The kinetic energy of BeB⁺ from energy bounds alone

BeB⁺ has a bond of 2.21 Å, with z pointing from Be to B. Ĥ is the Coulomb Hamiltonian of 4 electrons in all 16 6-31G orbitals outside a frozen core of 4 electrons, where Hartree–Fock (RHF) fills 3σ² 4σ². Its rounded integrals define a finite-basis problem, not the continuum one. Energies are in mEh, with totals counted from E(RHF) = −38.846 Eh. The Fock levels are 3σ −801 (75% on B), 4σ −539 (54% on B), 5σ −228 (71% on Be), 1π −201 (54% on B), 2π −99 (54% on Be), 6σ 8, 7σ 211, 3π 217, 8σ 227, 9σ 410, 4π 415 and 10σ 607. Percentages are uncertified weights of orbitals on atoms and, below, of vectors in excitations i → a of the RHF determinant (only the largest are listed).

ψ is the lowest of 1568 ¹A₁ states (in C₂v), and A is the kinetic energy, ½Σp² over the 4 active electrons (in Eh). Operators are projected on these states. Enclose ⟨A⟩ in ψ from the concavity of the lowest energy of Ĥ + λA, using a sharp floor under the second level and these trial states, found anew at each λ in fixed orbitals: Ritz vectors in the Hartree–Fock determinant's Krylov spaces. Bounds are rounded outwards. Widths are taken from the printed bounds; other table entries, intermediate steps and diagnostics use unrounded values.

As exceptions, the worked example's bounds on ⟨A⟩, its δ, each λ* and ratios quoted in the text come from the printed numbers. The Ritz bound U is rounded up, and Temple's L down.

Shell by shell, RHF gives 2×0.9621 (3σ) + 2×0.8115 (4σ) ≈ 3.547. A's spectrum lies between A₋ = 0.77 and A₊ = 8.59. With ψ as a trial state, the lowest ¹A₁ level of Ĥ + λ(A − 3.5) obeys E₀(λ) ≤ E₀(0) + λ(⟨A⟩ − 3.5). So ⟨A⟩ is enclosed by a Ritz bound U ≥ E₀(0) and Temple's L = E − σ²/(β − E) ≤ E₀(±λ), where E and σ are a trial state's mean energy and spread. β is the second level (at λ = 0, 57% 4σ → 5σ) rounded down, and is proved by an untimed Cholesky factorization after lifting the lowest state. λ is in mEh per Eh.

Krylov 6 (6 functions) has U = −96.3. At λ = 50, L = −97.18 − 43.551²/(34 + 97.18) ≈ −111.7, so ⟨A⟩ ≥ 3.5 + (−111.7 + 96.3)/50 ≈ 3.19. At λ = −50, L = −108.12 − 35.308²/(48 + 108.12) ≈ −116.2, so ⟨A⟩ ≤ 3.5 + (−96.3 + 116.2)/50 ≈ 3.90.
λ | E | σ | β | L | ⟨A⟩
−200 | −222.2 | 35.6 | −54 | −229.7 | ≤ 4.17
−100 | −133.0 | 34.1 | 33 | −140.0 | ≤ 3.94
−50 | −108.1 | 35.3 | 48 | −116.2 | ≤ 3.90
−20 | −99.5 | 37.0 | 49 | −108.8 | ≤ 4.13
−10 | −97.7 | 37.7 | 49 | −107.4 | ≤ 4.61
0 | −96.3 | 38.5 | 48 | −106.7 | –
10 | −95.5 | 39.4 | 46 | −106.5 | ≥ 2.48
20 | −95.2 | 40.4 | 44 | −107.0 | ≥ 2.96
50 | −97.2 | 43.6 | 34 | −111.7 | ≥ 3.19
100 | −110.0 | 49.3 | 8 | −130.7 | ≥ 3.15
200 | −168.3 | 62.0 | −83 | −213.4 | ≥ 2.91

Summed over excited states, the uncertified curvature −E₀″(0) is χ = 2×0.236²/379 (43% 4σ → 6σ) + 2×0.369²/681 (26% 4σ → 9σ) + 2×0.554²/698 (17% 3σ → 7σ) + 2×0.386²/1092 (17% 3σ → 10σ) + … ≈ 0.00521. If the uncertainty δ = U − L(0) = 10.4 and χ stayed constant, ±λ would give a width of 2δ/λ + χλ, which is least, 0.66, at λ* = √(20.8/0.00521) ≈ 63. Of the actual 0.71, rounding aside, about 50% comes from the errors of L, 37% from curvature and the rest from the error of U. Upper bounds E cannot replace L: doing so at λ = ±2 would claim [3.6025, 3.6126], and miss the true 3.5960.

For each trial space, trying round λ in a range set by λ*, the excitation gap and A's spread, and with the width in units of 0.0488, the distance from RHF's 3.5472 to the uncertified true 3.5960:
trial | dimension | ms each | δ | λ* | best λ tried | lower | upper | width
RHF | 1 | <0.1 | 1400 | 730 | 50, −100 | A₋ | A₊ | 160
Krylov 2 | 2 | 2 | 200 | 280 | ±100 | A₋ | 6.2 | 110
Krylov 4 | 4 | 4 | 30 | 110 | ±100 | 2.7 | 4.2 | 31
Krylov 6 | 6 | 6 | 10 | 63 | ±50 | 3.19 | 3.90 | 15
Krylov 8 | 8 | 7 | 2.9 | 33 | ±50 | 3.38 | 3.78 | 8.2
Krylov 12 | 12 | 10 | 0.10 | 6.2 | ±5 | 3.561 | 3.629 | 1.4
Krylov 16 | 16 | 14 | 0.0051 | 1.4 | ±1 | 3.588 | 3.604 | 0.33

From Krylov 6 to Krylov 16, δ shrinks 2000-fold and the width 44-fold. The RHF value, 3.5472, is first excluded by Krylov 12, and Krylov 16 proves that correlation in this space raises ⟨A⟩ by 0.040 to 0.057 Eh. Of the uncertified shift, 0.0488, changes of occupation (chiefly 3σ −0.107, 4σ −0.279, 5σ +0.183, 1π +0.102 and 2π +0.054) supply −0.0984. The other 0.1472 is off-diagonal, A_pq times the density matrix, with its largest terms from 4σ–9σ (2×0.530×0.0367 ≈ 0.039), 3σ–6σ (2×0.337×0.0378 ≈ 0.025) and 1π–4π (4×0.432×0.0104 ≈ 0.018).

Varying Be–B, with new orbitals but λ kept near its best value above, Krylov 16 gives:
Be–B | RHF value | β − U | δ | λ | lower | upper
1.90 Å | 3.71 | 124 | 0.011 | ±2 | 3.738 | 3.760
2.21 Å | 3.547 | 147 | 0.0051 | ±1 | 3.588 | 3.604
2.60 Å | 3.444 | 154 | 0.0023 | ±1 | 3.4962 | 3.5063
3.00 Å | 3.4 | 122 | 0.00090 | ±0.5 | 3.4601 | 3.4665
3.50 Å | 3.393 | 91 | 0.0067 | ±2 | 3.454 | 3.472

So ⟨A⟩ falls at each step up to 3.00 Å.